How low can the energy of OCS go?

30 nonrelativistic electrons move in the continuum among 3 fixed point nuclei: one of charge 16, one of charge 8 and one of charge 6. All Coulomb terms are included. E is the infimum of the ground-state energy, in hartrees, over all positions of the nuclei. Bound it by hand.

Final and intermediate bounds are rounded outwards (lower ones down, upper ones up) unless marked ≈, with the constant K rounded down. Gaps come from the printed bounds.

1. The united atom. Drop every repulsion, and give a nucleus of charge Z the share Z/30 of the kinetic energy. The Hamiltonian becomes an average of bare atoms of charge 30, whose shells fill as 2, 8, 18, 2:
E ≥ −450·(2 + 8/4 + 18/9 + 2/16) = −11025/4 ≥ −2757.

2. The nearest nucleus. The potential is linear in each nuclear charge, so at worst each is 0 or 16. By Baxter's inequality the whole potential energy is at least −Σ 33/dᵢ, where dᵢ is electron i's distance from the nearest nucleus. The kinetic energy at density ρ is at least K∫ρ^(5/3) (Lieb–Thirring), with K = 2.23 (Frank, Hundertmark, Jex and Nam), and Kρ^(5/3) − Wρ ≥ −cW₊^(5/2) with c = 0.4(0.6/K)^(3/2). Here c ≤ 0.0559. For W = 33/d − 33/0.3, ∫W₊^(5/2) ≤ 3·(5π²/4)·33^(5/2)·√0.3 ≤ 126900, so
E ≥ −0.0559·126900 − 30·33/0.3 ≥ −10394.

3. Teller's theorem. By Lieb and Oxford, Σ 1/rᵢⱼ averages at least the Hartree energy D less 1.68∫ρ^(4/3). Since 1.68ρ^(4/3) ≤ 0.2ρ^(5/3) + 0.84²ρ/0.2, that costs 0.84²·30/0.2 ≤ 105.9 and leaves K = 2.03, with c ≤ 0.0643. What remains is a Thomas–Fermi functional, in which atoms never bind, so each nucleus can be treated alone. The tangent to D at a cloud that screens Z/r to W = Z/(r(1 + ar)²) costs 0.4Z²a, and ∫W^(5/2) = (35π²/32)Z^(5/2)/√a.
S, with a = 2.3: 0.4·16²·2.3 + 0.0643·(35π²/32)·16^(5/2)/√2.3 ≤ 704.2
O, with a = 1.8: 0.4·8²·1.8 + 0.0643·(35π²/32)·8^(5/2)/√1.8 ≤ 139.8
C, with a = 1.7: 0.4·6²·1.7 + 0.0643·(35π²/32)·6^(5/2)/√1.7 ≤ 71.43
So E ≥ −704.2 − 139.8 − 71.43 − 105.9 ≥ −1022.

4. Separate atoms as the trial state. For this bound, take the fillings 1s² 2p⁶ 2s² 3d⁶, 1s² 2p⁶ and 1s² 2p⁴, which needn't be the atom's own. Average over determinants and drop exchange. By Newton's theorem each pair repels by at most ⟨1/r⟩ of its later member, so each subshell sees a point charge Z* and can be hydrogenic. Within a nodeless one there is a further factor 1 − C(4n, 2n)/16ⁿ, at most 5/8 for 1s, 0.73 for 2p and 0.78 for 3d. Some combination of hydrogenic 1s and 2s is orthogonal to the 1s already chosen, and serves as 2s with energy at most −Z*²/8.
S 1s²: Z* = 16 − 5/16 = 15.6875, energy −2·15.6875²/2 ≤ −246.0
S 2p⁶: Z* = 16 − 2 − 2.5·0.73 = 12.175, energy −6·12.175²/8 ≤ −111.1
S 2s²: Z* = 16 − 8 − 0.5 = 7.5, energy −2·7.5²/8 ≤ −14.0
S 3d⁶: Z* = 16 − 10 − 2.5·0.78 = 4.05, energy −6·4.05²/18 ≤ −5.4
O 1s²: Z* = 8 − 5/16 = 7.6875, energy −2·7.6875²/2 ≤ −59.09
O 2p⁶: Z* = 8 − 2 − 2.5·0.73 = 4.175, energy −6·4.175²/8 ≤ −13.07
C 1s²: Z* = 6 − 5/16 = 5.6875, energy −2·5.6875²/2 ≤ −32.34
C 2p⁴: Z* = 6 − 2 − 1.5·0.73 = 2.905, energy −4·2.905²/8 ≤ −4.21
Adding the atoms, E ≤ −376.5 − 72.16 − 36.55 ≤ −485.

Result: −1022 ≤ E ≤ −485. Relative to the trial state's total binding, 485, the gaps are 468% (united atom), 2043% (Baxter and Lieb–Thirring) and 111% (Teller). Step 1 isn't extensive: for 3 copies of OCS the united atom gives −4050·(2 + 8/4 + 18/9 + 32/16 + 30/25) = −37260, below step 2's −31182.